Free energy of the spin-½ XY antiferromagnet in a field on the edge-decorated diamond lattice at T = 3

The infinite edge-decorated diamond lattice has sites A to F in each cell (x,y,z). The bonds are A–B, A–F(0,0,−1), B–C, B–D, B–E(−1,0,0), C–F(0,−1,0), D–F, E–F and their translates, where a bare letter means cell 0. Each site has Pauli matrices X, Y, Z, and H is the sum of XᵢXⱼ + YᵢYⱼ over bonds and −Zᵢ over sites. Bound f = −T ln tr e^(−H/T) per site.

Bounds are rounded outwards (lower ones down, upper ones up). Gaps and their scale Δ come from the printed numbers, and Δ is rounded up.

Cover the lattice with copies of a tile of N sites. The product of their Gibbs states gives Nf ≤ −T ln tr e^(−H_tile/T) + ⟨cut bonds⟩ (Gibbs–Bogoliubov). For a lower bound, put bonds related by H's symmetries in one class, and divide each coupling in the tile by the share of its class that the tiles keep. H is then the mean of that tiling's symmetric images, and as f is concave in H, Nf is at least the scaled tile's free energy.

The tile 1 = A, 2 = B, 3 = C, 4 = D, 5 = E, 6 = F has the trace e^(2.72) + e^(2.60) + e^(2.20) + e^(2.12) + e^(2.02) + … ≈ 143.5, and the cut bonds average zero, so f ≤ −2.4831. Scaling 1–2, 2–3, 2–4, 4–6, 5–6 by 8/5 makes the trace e^(3.96) + e^(3.53) + e^(3.36) + e^(2.84) + e^(2.83) + … ≈ 284.8, so f ≥ −2.8259.

These are the bounds from the most compact tiles found, with times that leave out that search.
N | bonds kept | f ≥ | f ≤ | time
6 | 5 of 8 | −2.8259 | −2.4831 | 0.02 s
12 | 11 of 16 | −2.7763 | −2.5059 | 2 s

Now order the sites by z, then y, then x, then letter. Give each a shield, a few earlier sites, and let h be its bonds to earlier sites plus its field. By strong subadditivity, f is at least the mean over sites of ⟨h⟩ − T[S(site and shield) − S(shield)]. Each term alone is at least −T ln λmax(R), where R is e^(−h/T) traced over the site.
A has the earlier neighbour F(0,0,−1), and R has eigenvalues 2.321, 2.372. Its shield then grows by E(−1,0,0), F(0,−1,0), F(1,−1,0).
B has the earlier neighbours A, E(−1,0,0), and R has eigenvalues 2.112, 2.547, 2.651, 3.086. Its shield then grows by F(0,−1,0), F(1,−1,0).
C has the earlier neighbours B, F(0,−1,0), and R has eigenvalues 2.112, 2.547, 2.651, 3.086.
D has the earlier neighbour B, and R has eigenvalues 2.321, 2.372. Its shield then grows by F(1,−1,0), F(0,1,−1), F(1,0,−1).
E has no earlier neighbour, and R = 2.112. Its shield then grows by D, F(1,−1,0), F(1,0,−1), F(0,1,−1).
F has the earlier neighbours E, D, and R has eigenvalues 2.112, 2.547, 2.651, 3.086. Its shield then grows by F(0,1,−1), F(−1,0,0).
So −(1/2) ln(2.372 × 3.086 × 3.086 × 2.372 × 2.112 × 3.086) gives f ≥ −2.93. The Markov entropy decomposition instead minimizes that mean over density matrices that agree wherever their images under H's symmetries overlap, with shields grown to k sites. Its gap to the best tiling's f ≤ −2.5059 is given relative to Δ = 0.559, the most that the best lower bound lets f lie below −T ln 2.
k | unknown averages | f ≥ | gap/Δ | time
1 | 14 | −2.6795 | 31% | 0.2 s
2 | 32 | −2.6688 | 29% | 0.3 s
3 | 114 | −2.6377 | 24% | 0.6 s
4 | 541 | −2.6376 | 24% | 3 s

These are some uncertified averages in the density matrices that attain those bounds, with a dash where none of them holds the sites.
average | k = 1 | k = 2 | k = 4
⟨XX⟩ on A, B | −0.326 | −0.313 | −0.291
⟨Z⟩ on A | 0.266 | 0.267 | 0.269
⟨Z⟩ on B | 0.213 | 0.215 | 0.223
⟨XX⟩ on A, E(−1,0,0) | 0.181 | 0.105 | 0.090
⟨XX⟩ on F(0,0,−1), E(−1,0,0) | – | −0.037 | −0.028
⟨XX⟩ on B, F(0,−1,0) | 0.543 | 0.540 | 0.087
⟨XX⟩ on D, F(1,−1,0) | – | −0.015 | −0.005
⟨XX⟩ on B, F(1,−1,0) | – | 0.034 | 0.008

For comparison, the high-temperature series −T ln 2 − (11/6)T⁻¹ + (91/36)T⁻³ is no bound. It is set beside the bounds on f here.
T | k = 3 ≥ | tiles ≤ | series
12 | −8.470 | −8.434 | −8.469
6 | −4.457 | −4.388 | −4.453
3 | −2.638 | −2.505 | −2.597
3/2 | −1.985 | −1.740 | −1.513
3/4 | −1.875 | −1.491 | 3.027